An exotic atom with one τ⁻ and three K⁻ around a charge 5

One τ⁻ and three K⁻, with masses rounded to 11/3 and 1, move in the continuum around a fixed point charge, with Coulomb forces alone: H = Σ (pᵢ²/(2mᵢ) − 5/rᵢ) + Σ 1/rᵢⱼ. The K⁻ are bosons. Bound the lowest energy E.

Final and intermediate bounds are rounded outwards (lower ones down, upper ones up). Gaps come from the printed bounds.

1. No repulsion. The 1s orbitals have exponents 55/3 and 5 and energies −275/6 and −25/2, so E ≥ −275/6 − 3·(25/2) = −250/3 ≥ −83.34.

2. Pair projections. By Cauchy–Schwarz, 1/rᵢⱼ is at least 1/⟨rᵢⱼ⟩ times the projector on both being in 1s. For 1s exponents a and b, ⟨r⟩ = 3/(2a) + 3/(2b) − (3a² + 7ab + 3b²)/(2(a + b)³). With lengths in units of 1/5:
τ⁻K⁻: ⟨r⟩ = 3/(22/3) + 3/2 − (3·(11/3)² + 7·(11/3) + 3·1²)/(2·(14/3)³) ≤ 1.570, and 5/1.570 ≥ 3.184
K⁻K⁻: ⟨r⟩ = 35/16 ≤ 2.188, and 5/2.188 ≥ 2.285
Leaving 1s costs at least 34.37 for τ⁻ and 9.37 for K⁻. The projectors commute, so it's enough to list the extra energy by how many of each species stay in 1s:
(1, 3): 3·3.184 + 3·2.285 = 16.407
(1, 2): 9.37 + 2·3.184 + 2.285 = 18.023
(0, 3): 34.37 + 3·2.285 = 41.225
In all other cases the excitations alone cost more than the first row. The least is at (1, 3), so E ≥ −250/3 + 16.407 ≥ −66.93.

3. A trial state. The orbital e^(−ar) has ⟨p²⟩ = a² and ⟨1/r⟩ = a, and repels e^(−br) by ab(a² + 3ab + b²)/(a + b)³. Use e^(−18r) for τ⁻ and e^(−3.5r) for K⁻.
τ⁻: 18²/(22/3) − 5·18 ≤ −45.81
K⁻: 3.5²/2 − 5·3.5 ≤ −11.37
τ⁻K⁻: ⟨1/r⟩ = 18·3.5·(18² + 3·18·3.5 + 3.5²)/21.5³ ≤ 3.330
K⁻K⁻: ⟨1/r⟩ = 5·3.5/8 ≤ 2.188
E ≤ −45.81 − 3·11.37 + 3·3.330 + 3·2.188 ≤ −63.36.

Result: −66.93 ≤ E ≤ −63.36. The gap is 17.9% of the trial energy's rise above step 1, 19.98. The trial orbitals correspond to charges of about 4.91 for τ⁻ and 3.50 for K⁻.

Second case. One τ⁻ and three K⁻, with masses rounded to 11/3 and 1, move in the continuum around a fixed point charge, with Coulomb forces alone: H = Σ (pᵢ²/(2mᵢ) − 8/rᵢ) + Σ 1/rᵢⱼ.

1. No repulsion. The 1s orbitals have exponents 88/3 and 8 and energies −352/3 and −32, so E ≥ −352/3 − 3·32 = −640/3 ≥ −213.34.

2. Pair projections. With lengths in units of 1/8:
τ⁻K⁻: ⟨r⟩ = 3/(22/3) + 3/2 − (3·(11/3)² + 7·(11/3) + 3·1²)/(2·(14/3)³) ≤ 1.570, and 8/1.570 ≥ 5.095
K⁻K⁻: ⟨r⟩ = 35/16 ≤ 2.188, and 8/2.188 ≥ 3.656
Leaving 1s costs at least 88 for τ⁻ and 24 for K⁻.
(1, 3): 3·5.095 + 3·3.656 = 26.253
(1, 2): 24 + 2·5.095 + 3.656 = 37.846
(0, 3): 88 + 3·3.656 = 98.968
In all other cases the excitations alone cost more than the first row. The least is at (1, 3), so E ≥ −640/3 + 26.253 ≥ −187.09.

3. A trial state. Use e^(−29r) for τ⁻ and e^(−6.5r) for K⁻.
τ⁻: 29²/(22/3) − 8·29 ≤ −117.31
K⁻: 6.5²/2 − 8·6.5 ≤ −30.87
τ⁻K⁻: ⟨1/r⟩ = 29·6.5·(29² + 3·29·6.5 + 6.5²)/35.5³ ≤ 6.105
K⁻K⁻: ⟨1/r⟩ = 5·6.5/8 ≤ 4.063
E ≤ −117.31 − 3·30.87 + 3·6.105 + 3·4.063 ≤ −179.41.

Result: −187.09 ≤ E ≤ −179.41. The gap is 22.6% of the trial energy's rise above step 1, 33.93. The trial orbitals correspond to charges of about 7.91 for τ⁻ and 6.50 for K⁻.

Third case. Two τ⁻ and two K⁻, with masses rounded to 11/3 and 1, move in the continuum around a fixed point charge, with Coulomb forces alone: H = Σ (pᵢ²/(2mᵢ) − 10/rᵢ) + Σ 1/rᵢⱼ. The τ⁻ are spin-½ fermions.

1. No repulsion. The 1s orbitals have exponents 110/3 and 10 and energies −550/3 and −50, so E ≥ −2·(550/3) − 2·50 = −1400/3 ≥ −466.67.

2. Pair projections. With lengths in units of 1/10:
τ⁻τ⁻: ⟨r⟩ = 35/(16·(11/3)) ≤ 0.5966, and 10/0.5966 ≥ 16.761
τ⁻K⁻: ⟨r⟩ = 3/(22/3) + 3/2 − (3·(11/3)² + 7·(11/3) + 3·1²)/(2·(14/3)³) ≤ 1.570, and 10/1.570 ≥ 6.369
K⁻K⁻: ⟨r⟩ = 35/16 ≤ 2.188, and 10/2.188 ≥ 4.570
Leaving 1s costs at least 137.5 for τ⁻ and 37.5 for K⁻.
(2, 2): 16.761 + 4·6.369 + 4.570 = 46.807
(2, 1): 37.5 + 16.761 + 2·6.369 = 66.999
(1, 2): 137.5 + 2·6.369 + 4.570 = 154.808
In all other cases the excitations alone cost more than the first row. The least is at (2, 2), so E ≥ −1400/3 + 46.807 ≥ −419.86.

3. A trial state. Use e^(−35r) for τ⁻ and e^(−8r) for K⁻, with opposite spins for the two τ⁻.
τ⁻: 35²/(22/3) − 10·35 ≤ −182.95
K⁻: 8²/2 − 10·8 = −48
τ⁻τ⁻: ⟨1/r⟩ = 5·35/8 = 21.875
τ⁻K⁻: ⟨1/r⟩ = 35·8·(35² + 3·35·8 + 8²)/43³ ≤ 7.498
K⁻K⁻: ⟨1/r⟩ = 5·8/8 = 5
E ≤ −2·182.95 − 2·48 + 21.875 + 4·7.498 + 5 ≤ −405.03.

Result: −419.86 ≤ E ≤ −405.03. The gap is 24.1% of the trial energy's rise above step 1, 61.64. The trial orbitals correspond to charges of about 9.55 for τ⁻ and 8.00 for K⁻.

Fourth case. Two τ⁻ and two K⁻, with masses rounded to 11/3 and 1, move in the continuum around a fixed point charge, with Coulomb forces alone: H = Σ (pᵢ²/(2mᵢ) − 12/rᵢ) + Σ 1/rᵢⱼ. The τ⁻ are spin-½ fermions.

1. No repulsion. The 1s orbitals have exponents 44 and 12 and energies −264 and −72, so E ≥ −2·264 − 2·72 = −672.

2. Pair projections. With lengths in units of 1/12:
τ⁻τ⁻: ⟨r⟩ = 35/(16·(11/3)) ≤ 0.5966, and 12/0.5966 ≥ 20.113
τ⁻K⁻: ⟨r⟩ = 3/(22/3) + 3/2 − (3·(11/3)² + 7·(11/3) + 3·1²)/(2·(14/3)³) ≤ 1.570, and 12/1.570 ≥ 7.643
K⁻K⁻: ⟨r⟩ = 35/16 ≤ 2.188, and 12/2.188 ≥ 5.484
Leaving 1s costs at least 198 for τ⁻ and 54 for K⁻.
(2, 2): 20.113 + 4·7.643 + 5.484 = 56.169
(2, 1): 54 + 20.113 + 2·7.643 = 89.399
(1, 2): 198 + 2·7.643 + 5.484 = 218.77
In all other cases the excitations alone cost more than the first row. The least is at (2, 2), so E ≥ −672 + 56.169 ≥ −615.84.

3. A trial state. Use e^(−43r) for τ⁻ and e^(−10r) for K⁻, with opposite spins for the two τ⁻.
τ⁻: 43²/(22/3) − 12·43 ≤ −263.86
K⁻: 10²/2 − 12·10 = −70
τ⁻τ⁻: ⟨1/r⟩ = 5·43/8 = 26.875
τ⁻K⁻: ⟨1/r⟩ = 43·10·(43² + 3·43·10 + 10²)/53³ ≤ 9.356
K⁻K⁻: ⟨1/r⟩ = 5·10/8 = 6.25
E ≤ −2·263.86 − 2·70 + 26.875 + 4·9.356 + 6.25 ≤ −597.17.

Result: −615.84 ≤ E ≤ −597.17. The gap is 24.9% of the trial energy's rise above step 1, 74.83. The trial orbitals correspond to charges of about 11.7 for τ⁻ and 10.0 for K⁻.